Replacing the long-range repulsion in an acyclic C₁₁H₁₃ non-Kekulé triradical by a short-range lower bound

The molecule is C₁₁H₁₃, with the SMILES [CH2]C(=C)C=CC(C=C)=C([CH2])[CH2]. Its 11 carbons, numbered in that order, have one π orbital each, and the 10 bonds are 1–2–3, 4–5–6–7–8, 9–10, 2–4, 6–9 and 9–11. The Hamiltonian is H = −t Σ hᵢⱼ + U Σ nᵢ↑nᵢ↓ + Σ Vᵢⱼ(nᵢ − 1)(nⱼ − 1), where hᵢⱼ = Σσ (c†ᵢσ cⱼσ + h.c.) hops along a bond. Here t = 2.4 eV and U = 11.26 eV. The geometry is idealized as flat, with bonds of 1.4 Å and 120° angles; 1–2–4–5, 2–4–5–6, 4–5–6–9, 5–6–7–8 and 5–6–9–10 are trans. The last sum has each pair of atoms once. At r Å apart, Vᵢⱼ is Ohno's form U/√(1 + (Ur/14.4)²) rounded to 0.01 eV, which at the shortest distances gives 7.59 eV at 1.40 Å, 5.25 eV at 2.425 Å and 4.68 eV at 2.80 Å.

E₀ is the lowest energy of this finite Pariser–Parr–Pople model with 11 π electrons. How much of the repulsion can a short-range model keep, while staying below it as an operator?

Bounds are rounded outwards (lower ones down, upper ones up), and the uniform repulsion W is rounded down. Errors come from the printed numbers.

Up to one-body terms the repulsion is ½Σᵢⱼ Vᵢⱼnᵢnⱼ, with Vᵢᵢ = U. Some of its rows are:
atom 1: 11.26, 7.59, 5.25, 5.25, 3.67, 2.87, 2.77, 2.20, 2.31, 1.95, 2.20
atom 2: 7.59, 11.26, 7.59, 7.59, 5.25, 3.67, 3.28, 2.51, 2.87, 2.31, 2.77
atom 3: 5.25, 7.59, 11.26, 5.25, 4.68, 3.28, 2.77, 2.20, 2.77, 2.20, 2.87
atom 4: 5.25, 7.59, 5.25, 11.26, 7.59, 5.25, 4.68, 3.28, 3.67, 2.87, 3.28
atom 5: 3.67, 5.25, 4.68, 7.59, 11.26, 7.59, 5.25, 3.67, 5.25, 3.67, 4.68
atom 6: 2.87, 3.67, 3.28, 5.25, 7.59, 11.26, 7.59, 5.25, 7.59, 5.25, 5.25

Put xᵢ = nᵢ − 1, so that Σxᵢ = 0; all eigenvalues below are on such neutral vectors. If V − W is positive semidefinite on them, dropping ½x·(V − W)x can only lower the energy. This is Onsager's argument, and it leaves the repulsion W and a one-body potential. The simpler model's ground state, tried in the full H, also gives an upper bound. A uniform on-site W can be as large as V's least eigenvalue, 1.794 eV, whose charge pattern is (0.03, −0.18, 0.08, 0.25, −0.39, 0.61, −0.33, 0.10, −0.46, 0.13, 0.17). With W = 1.79 eV, the dropped term's mean in H's numerical ground state is spread over V's eigenvectors as follows.

eigenvalue v | ⟨x²⟩ along it | ½(v − 1.79)⟨x²⟩
1.794 | 0.6423 | 0.001
2.167 | 0.5846 | 0.110
2.829 | 0.5632 | 0.293
3.450 | 0.5064 | 0.420
4.901 | 0.3179 | 0.494
5.539 | 0.2378 | 0.446
5.983 | 0.2380 | 0.499
9.489 | 0.1619 | 0.623
10.973 | 0.0723 | 0.332
20.672 | 0.0428 | 0.404

A small semidefinite program then chooses, for each of three ranges, a W that is positive semidefinite on neutral vectors and makes that mean nearly least, and V − W ⪰ 0 is checked exactly after rounding. The table has each entry where some W isn't 0.

atom or pair | V | W on-site | W up to one bond | W up to two bonds
1 | 11.26 | 5.73 | 4.98 | 10.17
2 | 11.26 | 0.61 | 4.48 | 8.54
3 | 11.26 | 5.01 | 5.85 | 8.36
4 | 11.26 | 2.65 | 4.26 | 6.03
5 | 11.26 | 1.64 | 3.94 | 3.82
6 | 11.26 | 1.56 | 4.08 | 5.87
7 | 11.26 | 1.45 | 4.81 | 5.30
8 | 11.26 | 4.14 | 5.52 | 4.80
9 | 11.26 | 1.08 | 4.33 | 7.04
10 | 11.26 | 3.90 | 4.64 | 6.73
11 | 11.26 | 4.52 | 5.03 | 7.65
1–2 | 7.59 | 0 | 1.55 | 5.85
2–3 | 7.59 | 0 | 1.67 | 4.92
2–4 | 7.59 | 0 | 1.41 | 4.03
4–5 | 7.59 | 0 | 1.25 | 1.46
5–6 | 7.59 | 0 | 1.24 | 1.71
6–7 | 7.59 | 0 | 1.16 | 2.21
6–9 | 7.59 | 0 | 1.22 | 3.19
7–8 | 7.59 | 0 | 2.03 | 1.96
9–10 | 7.59 | 0 | 1.72 | 3.42
9–11 | 7.59 | 0 | 1.44 | 4.02
1–3 | 5.25 | 0 | 0 | 3.58
1–4 | 5.25 | 0 | 0 | 2.76
2–5 | 5.25 | 0 | 0 | 0.44
3–4 | 5.25 | 0 | 0 | 2.07
4–6 | 5.25 | 0 | 0 | 0.16
5–7 | 5.25 | 0 | 0 | 0.11
5–9 | 5.25 | 0 | 0 | 0.63
6–8 | 5.25 | 0 | 0 | 0.72
6–10 | 5.25 | 0 | 0 | 1.28
6–11 | 5.25 | 0 | 0 | 1.46
7–9 | 5.25 | 0 | 0 | 0.55
10–11 | 5.25 | 0 | 0 | 1.99

Each interacting model's energy is certified by Barta's inequality in Lieb's cone of spin-reflection-positive states, in about 0.7 s. The best determinant found, with Sᶻ = 3/2, gives −19.470 eV, which is 1.018 eV above the last row's upper bound. Errors are measured from that bound, as shares of this correlation energy.

W | largest eigenvalue of V − W | dropped term's mean in H's state | Σ⟨nᵢ↑nᵢ↓⟩ in the simpler model | E₀ ≥ | E₀ ≤ | lower bound's error
none (Hartree) | 20.67 | 6.637 | degenerate | −28.823 | – | 819%
uniform on-site | 18.88 | 3.622 | 2.09 | −24.815 | −19.582 | 425%
on-site | 17.78 | 2.401 | 1.91 | −23.294 | −19.962 | 276%
up to one bond | 13.33 | 1.187 | 1.81 | −21.797 | −20.340 | 129%
up to two bonds | 6.19 | 0.639 | 1.75 | −21.180 | −20.425 | 68%
all of V | 0.00 | 0.000 | 1.68 | −20.489 | −20.488 | –

Cutting V off in the fluctuations x, while keeping the one-body potential, isn't safe. Taking U alone or U and the bonds' Vᵢⱼ as W leaves least eigenvalues of −9.47 and −10.34 eV in V − W, and gives energies of about −11.875 and −21.598 eV, the first of which is above E₀.